Quantum Max Cut on a bipartite graph with 14 vertices and 21 edges

On 14 qubits, hᵢⱼ = (1 − SWAPᵢⱼ)/2 projects on a singlet. Bound the top eigenvalue λ of Σ hᵢⱼ over the 21 edges 1–2, 2–3, 2–8, 2–12, 3–4, 3–7, 3–9, 3–13, 4–5, 4–8, 4–12, 6–7, 7–8, 7–12, 8–9, 8–13, 9–10, 9–12, 11–12, 12–13, 13–14.

Bounds are rounded outwards (lower ones down, upper ones up). Percentages come from the printed bounds, and the share of λ that the cut achieves is rounded down.

Any state's score bounds λ from below. A maximum cut, {1,3,5,6,8,10,12,14} | {2,4,7,9,11,13}, takes every edge, and scores 21/2 as a product state. Singlets on the matching 2–8, 4–5, 6–7, 9–10, 11–12, 13–14 leave 1/4 on the other edges, and score 6 + 15/4 = 9.75.

From above, a star of d edges has Σh ≤ (d+1)/2, so the positive parts of 2⟨h⟩ − 1 form a fractional matching. Its dual, yᵢ + yⱼ ≥ 1 with y = 1 on {2,4,7,9,12,13} (0 elsewhere), gives λ ≤ (21 + 6)/2 = 13.5.

Squares of Hermitian operators are nonnegative, and expand by h² = h and {hᵢⱼ, hᵢₖ} = (hᵢⱼ + hᵢₖ − hⱼₖ)/2. Images are under the 240 symmetries generated by (9 13)(10 14), (6 10)(7 9), (4 7)(5 6), (3 8) and (1 5)(2 4).
  (5 − 3h₁,₂ − 2(h₂,₃ + h₂,₈) − h₂,₁₂)² = 25 − 13.5h₁,₂ − 10(h₂,₃ + h₂,₈) − 5.5h₂,₁₂ − 3(h₁,₃ + h₁,₈) − 1.5h₁,₁₂ − 2h₃,₈ − (h₃,₁₂ + h₈,₁₂), weight 5, 5 images
  (10 − 5h₁,₂ − 4(h₂,₃ + h₂,₈) − 3h₂,₁₂)² = 100 − 47.5h₁,₂ − 40(h₂,₃ + h₂,₈) − 31.5h₂,₁₂ − 10(h₁,₃ + h₁,₈) − 7.5h₁,₁₂ − 8h₃,₈ − 6(h₃,₁₂ + h₈,₁₂), weight 4, 5 images
  (3 − (h₂,₃ + h₃,₄ + h₃,₇ + h₃,₉ + h₃,₁₃))² = 9 − 3(h₂,₃ + h₃,₄ + h₃,₇ + h₃,₉ + h₃,₁₃) − 0.5(h₂,₄ + h₂,₇ + h₂,₉ + h₂,₁₃ + h₄,₇ + h₄,₉ + h₄,₁₃ + h₇,₉ + h₇,₁₃ + h₉,₁₃), weight 16, 2 images
  (5 − (h₂,₁₂ + h₄,₁₂ + h₇,₁₂ + h₉,₁₂ + h₁₂,₁₃) − 3h₁₁,₁₂)² ≤ 25 − 5.5(h₂,₁₂ + h₄,₁₂ + h₇,₁₂ + h₉,₁₂ + h₁₂,₁₃) − 13.5h₁₁,₁₂ (non-edges dropped), weight 19
The weighted sum is ≥ 0, with constant 5×5×25 + 5×4×100 + 2×16×9 + 19×25 = 3388. Dropping non-edges, each coefficient of −h should reach 258:
  1–2, 4–5, 6–7, 9–10, 13–14: 5×13.5 + 4×47.5 = 257.5, short by 0.5 each
  10 edges like 2–3: 5×10 + 4×40 + 16×3 = 258
  2–12, 4–12, 7–12, 9–12, 12–13: 5×5.5 + 4×31.5 + 19×5.5 = 258
  11–12: 19×13.5 = 256.5, short by 1.5
Since h ≤ 1, λ ≤ (3388 + 4)/258 < 13.1473.

Diagonalization certifies 12.6253 ≤ λ ≤ 12.6254. Measured from the lower end, the stars are 6.9% off and these squares 4.1%. At level k of a hierarchy, a semidefinite program finds the best sum of squares of degree-k polynomials in Paulis or swaps:
  Pauli level 1 (14 moments): λ ≤ 21.0001, 66% off
  swap level 1 (120 moments): λ ≤ 12.7347, 0.87% off
  Pauli level 2 (120 moments, 0.1 s): λ ≤ 12.6579, 0.26% off
  swap level 1 plus products of two edges (245 moments, 0.5 s): λ ≤ 12.6268, 0.012% off

Uncertified ⟨h⟩ at swap level 1 (in brackets, the top eigenstate), for one edge of each symmetry class: 0.74 (0.73) on 1–2, 0.57 (0.56) on 2–3, 0.53 (0.53) on 2–12, 0.69 (0.68) on 11–12.

Total spin 7 scores 0. For each lower total spin S, the top eigenvalue, and its bound from swap level 1 with ⟨hS²⟩ = S(S+1)⟨h⟩ imposed:
  S = 6, irrep [13,1], dimension 14 − 1 = 13: x/2 ≈ 4.366, where x⁴ − 17x³ + 88x² − 146x + 70 = 0; bound 4.366
  S = 5, irrep [12,2], dimension 91 − 14 = 77: 7.704; bound 7.726
  S = 4, irrep [11,3], dimension 364 − 91 = 273: 10.008; bound 10.081
  S = 3, irrep [10,4], dimension 1001 − 364 = 637: 11.225; bound 11.422
  S = 2, irrep [9,5], dimension 2002 − 1001 = 1001: 12.226; bound 12.418
  S = 1, irrep [8,6], dimension 3003 − 2002 = 1001: 12.625; bound 12.734
  S = 0, irrep [7,7], dimension 3432 − 3003 = 429: 12.142; bound 12.430
Only S = 1 has a bound reaching λ.

By the printed squares alone, the cut achieves 10.5/13.1473 ≥ 79.8% of λ.